Raising a 2-RDM bound without knowing the answer: 7 electrons in 7 orbitals of the radical [CH2]SC

The radical C₂H₅S (SMILES [CH2]SC, with its heavy atoms numbered from the left). Bond lengths in Å: C1–H4 1.07. We keep 7 electrons in 7 localized ROHF/6-31G* orbitals of the doublet, and freeze the other 26. Filled in the mean field: 1 = σ(C1–H4), 2 = sp(S), 3 = p(S). Half filled: 4 = p(C1). Empty: 5 = σ*(C1–H4), 6 = outer π(C1–S), 7 = outer hybrid(C1) − hybrid(S). Outer orbitals lie beyond the valence shells.

H = Σ h_pq E_pq + ½ Σ (pq|rs)(E_pq E_rs − δ_qr E_ps), where E_pq = a_p†a_q + b_p†b_q, and a and b annihilate up and down electrons. Our bounds are for this finite model, defined by these rounded integrals, with h_pq = h_qp, (pq|rs) = (qp|rs) = (rs|pq) and all others zero. Repulsion integrals under 10 were replaced by their mean field. All energies are in millihartree.
h11 = −2794, h22 = −2727, h33 = −2435, h44 = −2283, h55 = −1848, h66 = −1510, h77 = −1554, h13 = 7, h14 = 19, h15 = −195, h17 = −148, h23 = 5, h24 = −27, h27 = −218, h34 = −66, h36 = 297, h45 = 23, h46 = 65, h47 = 31, h56 = −4, h57 = −34, h67 = −20
(11|11) = 703, (11|22) = 222, (11|33) = 257, (11|44) = 446, (11|55) = 645, (11|66) = 290, (11|77) = 340, (22|22) = 578, (22|33) = 433, (22|44) = 267, (22|55) = 218, (22|66) = 339, (22|77) = 362, (33|33) = 439, (33|44) = 310, (33|55) = 254, (33|66) = 340, (33|77) = 314, (44|44) = 501, (44|55) = 438, (44|66) = 330, (44|77) = 302, (55|55) = 646, (55|66) = 287, (55|77) = 323, (66|66) = 313, (66|77) = 287, (77|77) = 314
(14|14) = 37, (15|15) = 154, (17|17) = 42, (23|23) = 71, (24|24) = 16, (26|26) = 25, (27|27) = 52, (34|34) = 49, (36|36) = 44, (37|37) = 14, (45|45) = 24, (46|46) = 44, (57|57) = 20, (67|67) = 28
(11|12) = −12, (11|17) = 110, (11|24) = 15, (11|34) = 75, (11|36) = −26, (11|45) = −13, (11|46) = −62, (11|47) = −16, (11|67) = 13, (22|15) = 21, (22|24) = −19, (22|27) = 106, (22|34) = −68, (22|36) = −92, (22|46) = 31, (33|15) = 35, (33|27) = 51, (33|34) = −42, (33|36) = −70, (33|46) = 13, (44|14) = −19, (44|15) = 95, (44|17) = 38, (44|24) = 17, (44|27) = 11, (44|34) = 75, (44|36) = −39, (44|46) = −70, (44|47) = −11, (44|57) = 13, (44|67) = 14, (55|12) = −10, (55|15) = −13, (55|17) = 96, (55|24) = 15, (55|34) = 74, (55|36) = −27, (55|46) = −66, (55|47) = −15, (55|67) = 12, (66|15) = 46, (66|17) = 13, (66|27) = 33, (66|36) = −42, (66|46) = −13, (77|15) = 19, (77|17) = 26, (77|27) = 44, (77|36) = −40
(13|14) = 11, (14|45) = 24, (14|56) = −14, (14|67) = −13, (15|34) = 23, (15|36) = −14, (15|46) = −36, (15|57) = 38, (17|34) = 11, (17|46) = −18, (23|24) = −29, (23|26) = −32, (23|67) = −33, (24|26) = 14, (24|34) = 10, (24|67) = 15, (26|67) = 11, (27|34) = −17, (27|36) = −31, (27|46) = 14, (34|36) = 15, (34|46) = −30, (45|56) = −11, (46|57) = −11

We want a good lower bound on the energy E of the lowest doublet, and will compare with a trial state only at the end. The variational 2-RDM (two-electron reduced density matrix) lower bound, or bootstrap, is a semidefinite program. Its unknowns are the one- and two-body moments (expectation values), and it minimizes ⟨H⟩ under conditions that the true state meets. The moments that it finds, the minimizer, need not be those of any state. They can be taken real, and averaged over spin rotations. For an open shell, averaging over rotations makes the program smaller but the bound weaker. We start with the sum rules ⟨N⟩ = 7, ⟨E_pq N⟩ = 7⟨E_pq⟩ and ⟨S²⟩ = ¾, and with ⟨O†O⟩ ≥ 0 for every O that removes two electrons (the P condition), adds two (Q) or moves one (G). At each step we try further conditions, going on to larger ones, up to a limit, if none gains much. We shortlist them by their results, and from that list keep the cheapest that gains at least nine tenths as much as the best.

For orbital 1, say, α1 = a1†a1, β1 = b1†b1, α1′ = 1 − α1, n1 = E11, m1 = 2 − n1, q1 = n1 − 1, S1 is its spin, and s1 projects on single occupation. Numbers are computed in floating point unless they are called proved. Proved bounds are rounded outwards. Unproved energies and gains can be off by 1 in their last digit, as we round them so that they add up. Working uses the printed numbers, an expectation value given without working uses the unrounded moments, and a 0 may be a small number rounded.

Step 1. P, Q and G give −11057.162. We show a few of the moments, rounded, in units of 10⁻⁴.
moment | meaning | minimizer
m1 | holes in σ(C1–H4) | 208
n5 | electrons in σ*(C1–H4) | 200
m3 | holes in p(S) | 114
m1n5 | holes in σ(C1–H4) times electrons in σ*(C1–H4) | 390
m3n6 | holes in p(S) times electrons in outer π(C1–S) | 131
m2n7 | holes in sp(S) times electrons in orbital 7 | 99
S4·S6 | spin correlation of p(C1) and outer π(C1–S) | −31
S2·S7 | spin correlation of sp(S) and orbital 7 | −13
S3·S4 | spin correlation of p(S) and p(C1) | −13
E51² | a pair from σ(C1–H4) to σ*(C1–H4) | −1810
E72E63 | electrons from sp(S) to orbital 7 and from p(S) to outer π(C1–S) | 938
E63² | a pair from p(S) to outer π(C1–S) | −759

Erdahl's T1 condition is ⟨O†O + OO†⟩ ≥ 0 for any sum O of products of three annihilators. The three-body terms cancel. T2 is like T1, but for products of a creator followed by two annihilators. The negative eigenvalues of the whole T1 matrix, over spin orbitals, add up to −997 in those units, with most weight on products of the orbitals 145 (12%), 346 (7%), 236 (6%) and 246 (5%). Those of T2 add up to −4531, led by 6†46 (3%), 1†14 (3%), 5†45 (3%) and 6†36 (3%).

To find the numbered tests, we scan thousands of simple inequalities at the minimizer, and pick a few that it breaks, favouring short ones with a large estimated gain.

(1) X = α4 + α6 − α3′ takes integer values, so X(X − 1) ≥ 0.
⟨½X(X − 1)⟩ = ⟨α3′ − α3′α4 − α3′α6 + α4α6⟩ = 57 − 37 − 37 + 4 = −13, which is impossible.

(2) The spin of outer π(C1–S) can't pair fully with p(S) and p(C1) at once. They have spin j ≤ 1, and its product with a spin ½ is at least −(j + 1)/2. So S6·(S3 + S4) ≥ −s6.
⟨s6 + S3·S6 + S4·S6⟩ = 9 + (−11) + (−31) = −33, which is impossible.

Braces limit O to some orbitals. Three sets in braces give the orbitals for each of O's three factors. Doublet or quartet limits O to that spin. We can ask that a few orbitals have a positive reduced density matrix, with only the electron numbers and spins that the other orbitals can complete. Its higher moments are new unknowns, shared with any other condition on those orbitals.
A condition's cost is its number of Lagrange multipliers: one for an equation or inequality, and r(r + 1)/2 for each spin block with r rows, which makes 3724 for P, Q and G. Its least eigenvalue is that of its matrix at the current minimizer, in the moments' units, with a row for each distinct product of operators. Its gain is the rise in the bound when we add it and solve again. A density matrix has a row for each allowed state. Higher moments are chosen to make the least eigenvalue as large as possible, even where kept conditions share them.
To search for good orbitals for a type of condition, we estimate the gains of many choices, solve with up to three of the most promising, and list the best. Other candidates may just take the orbitals of a numbered test. In all we solve with 14 conditions, and list 8.
condition | cost | least eigenvalue | gain
(2) alone | 1 | – | 0.277
(1) for every choice of orbitals | 35 | – | 0.559
density matrix of {3,4,6} | 105 | −2.0 | 1.086
density matrix of {1,4,5} | 105 | −4.0 | 1.487
T1 on {3,4}{6,7}{2,3,4} | 157 | −13 | 0.854
T1 on {1,4,5,7} | 220 | −40 | 2.140
quartet T2 on {1,4,5,7} | 300 | −17 | 0.937
quartet T1 | 630 | −14 | 1.166
We keep T1 on {1,4,5,7}, and the bound rises to −11055.022.

Step 2. From here on we mostly pick moments that have changed a lot, or that a test below depends on.
moment | meaning | last minimizer | minimizer
m2 | holes in sp(S) | 58 | 50
n6 | electrons in outer π(C1–S) | 75 | 71
S1·S4 | spin correlation of σ(C1–H4) and p(C1) | 4 | −10
S4·S5 | spin correlation of p(C1) and σ*(C1–H4) | 1 | −13
E43 | an electron from p(S) to p(C1) | 410 | 406

The negative eigenvalues of T1 add up to −842, led by 346 (9%), 145 (7%), 136 (6%) and 236 (6%). Those of T2 add up to −3547, led by 6†46 (4%), 6†36 (3%), 7†36 (3%) and 6†16 (2%).

(3) X = α4 + α6 + β7 − β2′ − β6 takes integer values, so X(X − 1) ≥ 0.
⟨½X(X − 1)⟩ = ⟨β2′ + β6 − β2′α4 − β2′α6 + β2′β6 − β2′β7 + α4α6 − α4β6 + α4β7 − α6β6 + α6β7 − β6β7⟩ = 25 + 36 − 15 − 15 + 13 − 25 + 5 − 27 + 11 − 30 + 18 − 17 = −21, which is impossible.

(4) While outer π(C1–S) holds one electron, the other orbitals have spin 0 or 1, to make ½ in all. Then S6·S = ½(S² + S6² − (S − S6)²) is ¾ or −¼. So S6·S ≥ −¼ s6.
⟨S6·S⟩ = ⟨¾ s6 + S1·S6 + S2·S6 + S3·S6 + S4·S6 + S5·S6 + S6·S7⟩ = ¾(11) + 5 + 3 + (−9) + (−33) + (−3) + (−2) ≈ −31
⟨¼ s6 + S6·S⟩ = ¼(11) + (−31) = −28.25, which is impossible.

A triangle inequality says that the probabilities of an occupation pattern on three spin orbitals and of its opposite have a nonnegative sum.
We solve with 24 conditions, and list 12. From a long list like this one we also drop some at random, but never the best of all.
condition | cost | least eigenvalue | gain
(4) alone | 1 | – | 0.085
(3) alone | 1 | – | 0.230
(4) for every choice of orbitals | 7 | – | 0.085
density matrix of {1,4,5} | 105 | −0.33 | 0.105
T1 on {2,3,4,6} | 220 | −14 | 0.645
T1 on {2,3}{3,4}{3,4,6,7} | 238 | −14 | 0.750
T2 on {3,4,6} | 423 | −27 | 0.731
quartet T1 | 630 | −16 | 1.020
all triangle inequalities | 728 | −17 | 0.497
T1 on {2,3,4,6,7} | 875 | −16 | 1.142
T2 on {1,2,3,6,7}†{3,6}{2,4,6} | 1865 | −25 | 0.936
density matrices of {2,3,6,7} and {3,4,6,7} | 1886 | −0.49 | 1.668
The last addition has cut the gain of the density matrix of {1,4,5} from 1.487 to 0.105. We keep the density matrices of {2,3,6,7} and {3,4,6,7}, and the bound rises to −11053.354.

Step 3.
moment | meaning | last minimizer | minimizer
n7 | electrons in orbital 7 | 57 | 48
q4 | excess electrons in p(C1) | 37 | 13
S4·S6 | spin correlation of p(C1) and outer π(C1–S) | −33 | −16
E41E73 | electrons from σ(C1–H4) to p(C1) and from p(S) to orbital 7 | 91 | 154
E51E46 | electrons from σ(C1–H4) to σ*(C1–H4) and from outer π(C1–S) to p(C1) | −68 | −57

The negative eigenvalues of T1 add up to −557, led by 145 (9%), 135 (7%), 127 (6%) and 156 (5%). Those of T2 add up to −2420, led by 4†15 (3%), 1†14 (3%), 5†45 (3%) and 1†15 (3%).

(5) W = 2 S2·S7 + S1·S7 vanishes unless orbital 7 has an unpaired electron. If only orbital 2 has one too, W ≥ −3/2, and if only 1 has, W ≥ −¾. If both have, W is ¾ in the quartet and −¾ ± ½√3 in the doublets. So, rounding down, W ≥ −(13/8) s7.
⟨(13/8) s7 + 2 S2·S7 + S1·S7⟩ = (13/8)(17) + 2(−12) + (−10) ≈ −6.4, which is impossible.

We solve with 11 conditions, and list 6.
condition | cost | least eigenvalue | gain
(5) alone | 1 | – | 0.054
(5) for every choice of orbitals | 210 | – | 0.054
T2 on {1,4,5} | 423 | −10 | 0.292
T1 on {1,4,5,6,7} | 875 | −15 | 0.408
T1 on {2,3,4,6,7} | 875 | −5.5 | 0.070
density matrix of {1,4,5,7} | 943 | −0.37 | 0.920
We keep the density matrix of {1,4,5,7}, and the bound rises to −11052.434.

Step 4.
moment | meaning | last minimizer | minimizer
m1n7 | holes in σ(C1–H4) times electrons in orbital 7 | 67 | 31
m1q4 | holes in σ(C1–H4) times excess electrons in p(C1) | −9 | 18
n5n7 | electrons in σ*(C1–H4) times electrons in orbital 7 | 44 | 7
E41E13 | electrons from σ(C1–H4) to p(C1) and from p(S) to σ(C1–H4) | −15 | −50
E61E54 | electrons from σ(C1–H4) to outer π(C1–S) and from p(C1) to σ*(C1–H4) | −176 | −140

The negative eigenvalues of T1 add up to −437, led by 145 (11%), 136 (9%), 135 (6%) and 346 (5%). Those of T2 add up to −1633, led by 1†14 (3%), 1†27 (3%), 4†15 (3%) and 5†45 (3%).

(6) This tests the amplitude for moving an electron from p(S) to p(C1) with the T1 operators u = a1b3a5, v = b1a4a5, w = a4b4a6 and x = a1a4b5, writing (u,v) for ⟨u†v + vu†⟩.
(u,u) = ⟨α1β3α5 + α1′β3′α5′⟩ = ⟨α5 + α1′β3′ − α1′α5 − β3′α5⟩ = 91 + 16 − 84 − 16 = 7
(v,v) = ⟨β1α4α5 + β1′α4′α5′⟩ = ⟨β1′ − β1′α4 − β1′α5 + α4α5⟩ = 98 − 51 − 78 + 45 = 14
(w,w) = ⟨α4β4α6 + α4′β4′α6′⟩ = ⟨1 − α4 − β4 − α6 + α4β4 + α4α6 + β4α6⟩ = 10000 − 5012 − 5012 − 36 + 28 + 14 + 24 = 6
(x,x) = ⟨α1α4β5 + α1′α4′β5′⟩ = ⟨α1′ − α1′α4 − α1′β5 + α4β5⟩ = 98 − 56 − 78 + 51 = 15
(u,v) = ⟨−a4†b1†b3a1⟩ = 13
(u,w) = 0
(u,x) = ⟨−a4†b5†b3a5⟩ = 2
(v,w) = ⟨−a6†b4†b1a5⟩ = −10
(v,x) = ⟨−a1†b5†b1a5⟩ = −6
(w,x) = ⟨a6†b4†b5a1⟩ = 2
For O = 3u − 3v − 2w − x, (O,O) = 9(7) + 9(14) + 4(6) + 15 − 18(13) − 12(0) − 6(2) + 12(−10) + 6(−6) + 4(2) = −166, which is impossible.

T2′ extends T2 by letting each of its two squares add its own single annihilators, on any of the same orbitals, to O.
We solve with 12 conditions, and list 9.
condition | cost | least eigenvalue | gain
(6) alone | 1 | – | 0.035
T1 on {1,4}{3,4}{5,6} | 126 | −13 | 0.077
T1 on {1,4,6}{1,5,6}{1,3,4,5} | 650 | −25 | 0.235
T2 on {1,2,5,7}†{3,4,6}{3,4,6} | 744 | −17 | 0.181
T1 on {1,3,4,5,6} | 875 | −25 | 0.244
T1 on {1,4,5,6,7} | 875 | −14 | 0.123
all of T1 | 6958 | −28 | 0.765
T2′ on {1,3,4,5,6}†{1,3,4}{1,3,4,5,6} | 7705 | −39 | 0.435
T2 on {1,3,4,5,6}†{1,4,5,6}{3,4,5,6} | 7945 | −32 | 0.320
We keep all of T1, and the bound rises to −11051.669.

Step 5.
moment | meaning | last minimizer | minimizer
m1n6 | holes in σ(C1–H4) times electrons in outer π(C1–S) | 78 | 30
m3n5 | holes in p(S) times electrons in σ*(C1–H4) | 54 | 25
n5n6 | electrons in σ*(C1–H4) times electrons in outer π(C1–S) | 62 | 20
E63 | an electron from p(S) to outer π(C1–S) | 88 | 85
E71E43 | electrons from σ(C1–H4) to orbital 7 and from p(S) to p(C1) | −224 | −255

The negative eigenvalues of T2 add up to −195, led by 1†27 (8%), 4†36 (6%), 7†27 (4%) and 7†17 (4%).

We solve with 8 conditions, and list 5.
condition | cost | least eigenvalue | gain
density matrix of {1,2,5,7} | 943 | −0.07 | 0.274
T2 on {1,2,5,7} | 2380 | −2.6 | 0.114
T2′ on {1,3,4,5,6}†{1,3,4}{1,3,4,5,6} | 7705 | −4.2 | 0.160
quartet T2 | 10878 | −2.4 | 0.133
T2′ on {3,4,5,6,7}†{1,2,3,4,6}{1,2,3,4,6} | 11005 | −12 | 0.839
We keep T2′ on {3,4,5,6,7}†{1,2,3,4,6}{1,2,3,4,6}, and the bound rises to −11050.830.

Step 6.
moment | meaning | last minimizer | minimizer
q4 | excess electrons in p(C1) | 27 | 9
m1q4 | holes in σ(C1–H4) times excess electrons in p(C1) | 17 | 0
m2q4 | holes in sp(S) times excess electrons in p(C1) | 13 | 0
E43 | an electron from p(S) to p(C1) | 360 | 354
E51E43 | electrons from σ(C1–H4) to σ*(C1–H4) and from p(S) to p(C1) | −288 | −324

The whole T1 matrix has hardly any negative part. The negative eigenvalues of T2 add up to −93, led by 1†27 (4%), 4†36 (4%), 5†15 (4%) and 2†27 (3%).

The Brillouin conditions are ⟨[H, E_pq]⟩ = 0, which holds in any eigenstate.
We solve with 6 conditions, and list 5.
condition | cost | least eigenvalue | gain
Brillouin conditions | 21 | – | 0.001
quartet T1 | 630 | 0 | 0.000
all triangle inequalities | 728 | 0.55 | 0.000
density matrix of {1,2,5,7} | 943 | −0.02 | 0.042
T2 on {2,3,4,6,7} | 9150 | −1.2 | 0.007
We keep the density matrix of {1,2,5,7}, and the bound rises to −11050.788.

We stop here, as the conditions' gains have become small next to their total so far.

How much is still missing? The bound has risen by 6.374, while the sum of T2's negative eigenvalues, in units of 10⁻⁴, has gone from −4531 to −79. But that sum can't see what T2 itself misses, so a small one doesn't mean a small gap. To know, we need an upper bound.
A configuration lists the number of electrons in each orbital. The upper bound comes from a trial state, here the lowest doublet eigenvector, at −11050.238. Its main configurations, with their weights rounded down, are 2221000 98.2%, 0221200 0.69%, 2211010 0.21%, 1221100 0.15%, 2212000 0.11%, 2111011 0.10%. So the gap was 6.924 and is now 0.550, with 92% of it closed.

These six additions cost 21955. Leaving out each addition in turn would lose 0.000, 0.052, 0.113, 0.384, 0.607 and 0.042. So T1 on {1,4,5,7} could now be dropped. For comparison, P, Q and G would leave 1.836 with all of T1 at a cost of 6958, or 0.106 with all of T2′ at a cost of 74781.

For the member of the multiplet with Sz = S, which S₊ annihilates, instead of the average over rotations, P, Q and G alone would cost 10675 and leave an energy gap of 2.991.

For the conditions that we kept, the Lagrange multipliers write H as a constant plus terms with nonnegative expectation values (a sum-of-squares certificate, too long to print). Rounding them and the trial state, checking in exact arithmetic and rounding the result outwards proves −11050.789 ≤ E ≤ −11050.237.
Evaluating the certificate in the trial state shows where the remaining gap is, rounded so as to add up: 0.002 in P, 0.027 in Q, 0.106 in G, 0.060 in the density matrices of {2,3,6,7} and {3,4,6,7}, 0.017 in the density matrix of {1,4,5,7}, 0.217 in all of T1, 0.109 in T2′ on {3,4,5,6,7}†{1,2,3,4,6}{1,2,3,4,6} and 0.012 in the density matrix of {1,2,5,7}. The other condition has under 0.001.